Lower bounds from smaller clusters, for p p p̄ π⁻

Four point charges move in continuous three-dimensional space, with H = Σ pᵢ²/2mᵢ + Σᵢ<ⱼ qᵢqⱼ/rᵢⱼ and ħ = 1. Particles 1 to 4 are p, p, p̄, π⁻, with charges +1, +1, −1, −1 and masses 8.88, 8.88, 8.88, 1.321 in muon masses, so that energies are in muonic hartree. Only Coulomb forces act, and nothing decays. E is the bottom of the spectrum, at zero total momentum, with identical particles symmetric in space. Labels such as 13 name groups of particles. Bound E by splitting H.

Bounds are rounded outwards (lower ones down, upper ones up). Gaps, and percentages of them, come from the printed numbers.

If H is split into pieces, E is at least the sum of their ground energies. An attraction −g/r with kinetic energy νk²/2, where the momentum k is conjugate to the separation, has the ground energy −g²/(2ν). An isolated pair has ν = 1/mᵢ + 1/mⱼ:
attracting pairs | g | ν | energy alone
13, 23 | 1 | 1/8.88 + 1/8.88 | −2.22
14, 24 | 1 | 1/8.88 + 1/1.321 | −0.5750

Drop the repulsions (12, 34) and divide each particle's kinetic energy equally among its attractions. Rounded down, the pairs get ν₁₃ = ν₂₃ = 0.1126; ν₁₄ = ν₂₄ = 0.4348, so E ≥ −½[2 × 1/0.1126 + 2 × 1/0.4348] ≥ −11.1810. Better, particle 1 gives all to 13; 2 gives all to 23; 3 gives 0.5 to 13 and 0.5 to 23; 4 gives 0.5 to 14 and 0.5 to 24. Then ν₁₃ = ν₂₃ = 0.1689; ν₁₄ = ν₂₄ = 0.3785, and E ≥ −½[2 × 1/0.1689 + 2 × 1/0.3785] ≥ −8.5627.

At zero total momentum p₁ can be eliminated, and any combination Σcₙpₙ with cⱼ − cᵢ = 1 (and c₁ = 0) is conjugate to the separation of i and j. A semidefinite program picks
k₁₃ = 0.714p₂ + p₃ + 0.489p₄, ν₁₃ = 0.203
k₁₄ = 0.137p₂ + 0.094p₃ + p₄, ν₁₄ = 0.464
k₂₃ = −0.714p₂ + 0.286p₃ − 0.226p₄, ν₂₃ = 0.203
k₂₄ = −0.137p₂ − 0.043p₃ + 0.863p₄, ν₂₄ = 0.464
To three decimals, Σνk² is 0.224p₂² + 0.225p₃² + 0.868p₄² + 0.224p₂·p₃ + 0.225p₂·p₄ + 0.225p₃·p₄, and twice the kinetic energy is 0.225p₂² + 0.225p₃² + 0.87p₄² + 0.225p₂·p₃ + 0.225p₂·p₄ + 0.225p₃·p₄. Unrounded, the latter minus the former is positive semidefinite. So E ≥ −½[2 × 1/0.203 + 2 × 1/0.464] ≥ −7.0813.

A triple can also keep part of a repulsion. Each takes a positive part of the kinetic form, which fixes its three ν (rounded here, with their shares of the isolated values; the rest of each is spent in triples that lack that pair). Its energy is at least inf (hφ)/φ for its Hamiltonian h and any φ > 0 (Barta). Here log φ is a polynomial of 255 terms in compactified distances, and Bernstein expansions verify the infimum. With optimized shares:
134 (and likewise 234): potential −0.27/r₁₃ − 0.59/r₁₄ + 0.5/r₃₄, with ν₁₃ = 0.06914 (31%), ν₁₄ = 0.30563 (35%), ν₃₄ = 0.11944 (14%). Its pair 14 alone would have −0.5695, and the triple is above −0.57410.
123: potential −0.73/r₁₃ − 0.73/r₂₃ + 0.81/r₁₂, with ν₁₃ = 0.1554 (69%), ν₂₃ = 0.1554 (69%), ν₁₂ = 0.0700 (31%). Its pair 13 alone would have −1.715, and the triple is above −1.73743.
124: potential −0.41/r₁₄ − 0.41/r₂₄ + 0.19/r₁₂, with ν₁₄ = 0.4412 (51%), ν₂₄ = 0.4412 (51%), ν₁₂ < 0.0001. Its pair 14 alone would have −0.1905, and the triple is above −0.37758.
So E ≥ −2 × 0.57410 − 1.73743 − 0.37758 ≥ −3.2633.

Alternatively, keep all six forces. At each distance R of its nuclei, a hydrogen molecule's electrons lie above the clamped curve W(R), which includes 1/R and is bounded below separately. Let −ε(s) be the resulting lower bound on the nuclear motion sk²/2 + W, so that ε(0) = 1.1746. Let 3 and 4 play the molecule's electrons, with an inverse mass of at least a = 0.1126, and keep only the relative motion of 1 and 2, whose inverse masses, rounded down, add up to ν = 0.2252. Scaling gives s = ν/a ≥ 2, and E ≥ −ε/a = −1.0118/0.1126 ≥ −8.9858. Better, give a share θ of the whole potential to this molecule, with a = 0.1126, and the rest to a second, of opposite charges, in which 1 and 2 play the electrons, with inverse mass b = 0.1103. What is left lets the nuclei vibrate with s = (0.2252 − 2b)/a ≥ 0.04 and (0.8696 − 2a)/b ≥ 5.8. So E ≥ −1.1181θ²/a − 1.0118(1 − θ)²/b, whose maximum, near θ = 0.480, is at least −4.7683. The value ε = 1.0118 isn't set by the well, but is all that is proved about W beyond R = 170.

From above, 200 correlated Gaussians give E ≤ −2.9080, in ball arithmetic. Relative to that energy:
pieces | E ≥ | gap | seconds
pairs, equal shares | −11.1810 | 284% | –
pairs, tuned shares | −8.5627 | 194% | –
pairs, mixed momenta | −7.0813 | 144% | 0.02
triples | −3.2633 | 12% | 71
one hydrogen molecule | −8.9858 | 209% | –
two hydrogen molecules | −4.7683 | 64% | –
Thus −3.2633 ≤ E ≤ −2.9080, from the row for triples. Triples close 91% of the gap that pairs leave.

The rest is uncertified. The triples' own trial energies add up to −3.2211, so up to about 12% of their gap comes from bounding them, and the rest from the splitting. With the repulsions dropped, the best triples would give about −6.91. In the Gaussian state the repulsion is 1.44 (12) and 0.909 (34), or 56% of the pairs' gap of 4.1733. Each triple's mean in that state exceeds its bound. The last column is the loss, relative to |E|, of the best splitting without that triple and its copies.
triple | mean | excess, over all copies | loss without it
134 (×2) | −0.47155 | 0.20510 | 35%
123 | −1.68857 | 0.04886 | 59%
124 | −0.27643 | 0.10115 | 7.8%

The relaxations' optimal ⟨1/r⟩, beside the Gaussian state's:
pairs | coupling | pairs' optimum | triples' optimum | Gaussians
12 | +1 | dropped | 0.88 | 1.44
13, 23 | −1 | 4.93 | 2.8 | 3.05
14, 24 | −1 | 2.16 | 1.1 | 1.03
34 | +1 | dropped | 0.55 | 0.909